A strict-correlation bound on the ground state of five electrons hopping on 10 sites of a triangular lattice

A finite lattice model has five spin-polarized electrons, at most one per site. Along two unit vectors at 60°, the sites are A (2,0), B (3,0), C (3,1), D (0,2), E (1,2), F (3,2), G (0,3), H (1,3), J (2,3), K (1,4):

    A B
       C
  D E   F
   G H J
      K

The Coulomb pair energy 120/r is rounded to w = 120, 69, 60, 45, 40, 35, 33 at squared distances r² = 1, 3, 4, 7, 9, 12, 13. An attraction −w to C (−170 on the site itself) gives the rounded site energies v = A −69, B −120, C −170, D −45, E −69, F −120, G −45, H −60, J −69, K −45. With n_i counting the particles on site i, the Hamiltonian is Ĥ = T + Σ v_i n_i + W, where W is the total repulsion and T hops with amplitude −t = −30 along the bonds AB, BC, CF, DE, DG, EG, EH, FJ, GH, HJ, HK, JK. E₀ is its lowest eigenvalue.

Bounds are rounded outwards (lower ones down, upper ones up). Gaps come from the printed numbers.

The pair energies are
    B   C  D   E   F   G   H   J   K
A 120  69 60  69  45  45  45  40  33
B     120 45  60  60  40  45  45  35
C         45  69 120  45  60  69  45
D            120  40 120  69  45  45
E                 60 120 120  69  60
F                     45  69 120  60
G                        120  60  69
H                            120 120
J                                120

Upper bounds. Without hopping, the best configuration (list of occupied sites) is ACDFK, with repulsion 69 + 60 + 45 + 33 + 45 + 120 + 45 + 40 + 45 + 60 = 562 and site energy −449, so E₀ ≤ 113. A trial vector from diagonalizing 252 states gives E₀ ≤ −13.42, with ⟨n⟩ = A 0.73, B 0.45, C 0.84, D 0.47, E 0.19, F 0.88, G 0.33, H 0.20, J 0.22, K 0.69. Gaps are relative to the 126.42 that hopping gains.

Lower bounds. For any potential u, Ĥ = (T + Σ (v_i + u_i) n_i) + (W − Σ u_i n_i). The first part describes free fermions, and is at least the sum of its lowest filled levels, which are rounded down here. The second is classical, and is at least its minimum over the 252 configurations.
1. Take u = 0. The filled levels sum to −196.25 − 146.68 − 131.10 − 113.16 − 88.92 = −676.11. The classical minimum is 543, at ABDFK. So E₀ ≥ −133.11 (gap 95%).
2. Take u = −v, which leaves bare hopping. The filled levels sum to −86.46 − 55.53 − 43.67 − 19.17 + 9.82 = −195.01. The classical minimum is 562 − 449 = 113, at ACDFK. So E₀ ≥ −82.01 (gap 54%).
3. Take the mean field of the trial occupations, Σ_{j≠i} w_ij ⟨n_j⟩, rounded and shifted: u = (12, 94, 81, 18, 129, 51, 56, 132, 138, 0). The filled levels sum to −120.03 − 76.69 − 69.36 − 57.56 − 49.57 = −373.21. The classical minimum is 697 − 498 = 199, at BCEGJ. So E₀ ≥ −174.21 (gap 127%).
4. Maximize over u, which is Kohn–Sham theory with the strictly correlated functional, and round: u = (36, 89, 117, 0, 68, 84, 14, 60, 74, 2). The filled levels sum to −105.38 − 92.16 − 73.77 − 54.59 − 24.63 = −350.53. The classical minimum is 653 − 330 = 323, at ABCGJ (tied with ABEFK, ABFGJ, ACDFK, ACEFK, ACFGK, BCDFH, BCDFK and BCDHJ). So E₀ ≥ −27.53 (gap 11%).

Before u is rounded, mixtures of the free ground states and of the classical minima share one density, A 0.73, B 0.50, C 0.80, D 0.45, E 0.20, F 0.80, G 0.35, H 0.26, J 0.29, K 0.62 (uncertified). The determinant of the filled levels is itself a trial state, with energy at most −8.4. The gap of 14.11 has two sources: the trial vector lies 3.08 above step 4's sum of levels and 11.03 above its classical minimum. Eight of the vector's likeliest configurations are
configuration | repulsion W | Σu | W − Σu above its minimum | probability
ACDFK | 562 | 239 | 0 | 0.144
ACFGK | 576 | 253 | 0 | 0.114
BCDFK | 615 | 292 | 0 | 0.075
ACEFK | 630 | 307 | 0 | 0.066
BCFGK | 639 | 306 | 10 | 0.051
ACDFH | 622 | 297 | 2 | 0.049
ABDFK | 543 | 211 | 9 | 0.040
ABFGK | 552 | 225 | 4 | 0.035

Changing the hopping, with u optimized anew and each gap relative to that hopping's gain:
t | E₀ ≥, with u = 0 | E₀ ≥, best u | E₀ ≤ | gap
2 | −6.6 | 110.956 | 111.091 | 7.1%
8 | −24.2 | 93.25 | 95.78 | 15%
20 | −79.5 | 32.06 | 41.95 | 14%
30 | −133.2 | −27.53 | −13.42 | 11%
80 | −435.0 | −343.89 | −321.66 | 5.1%
200 | −1203.8 | −1118.52 | −1092.32 | 2.2%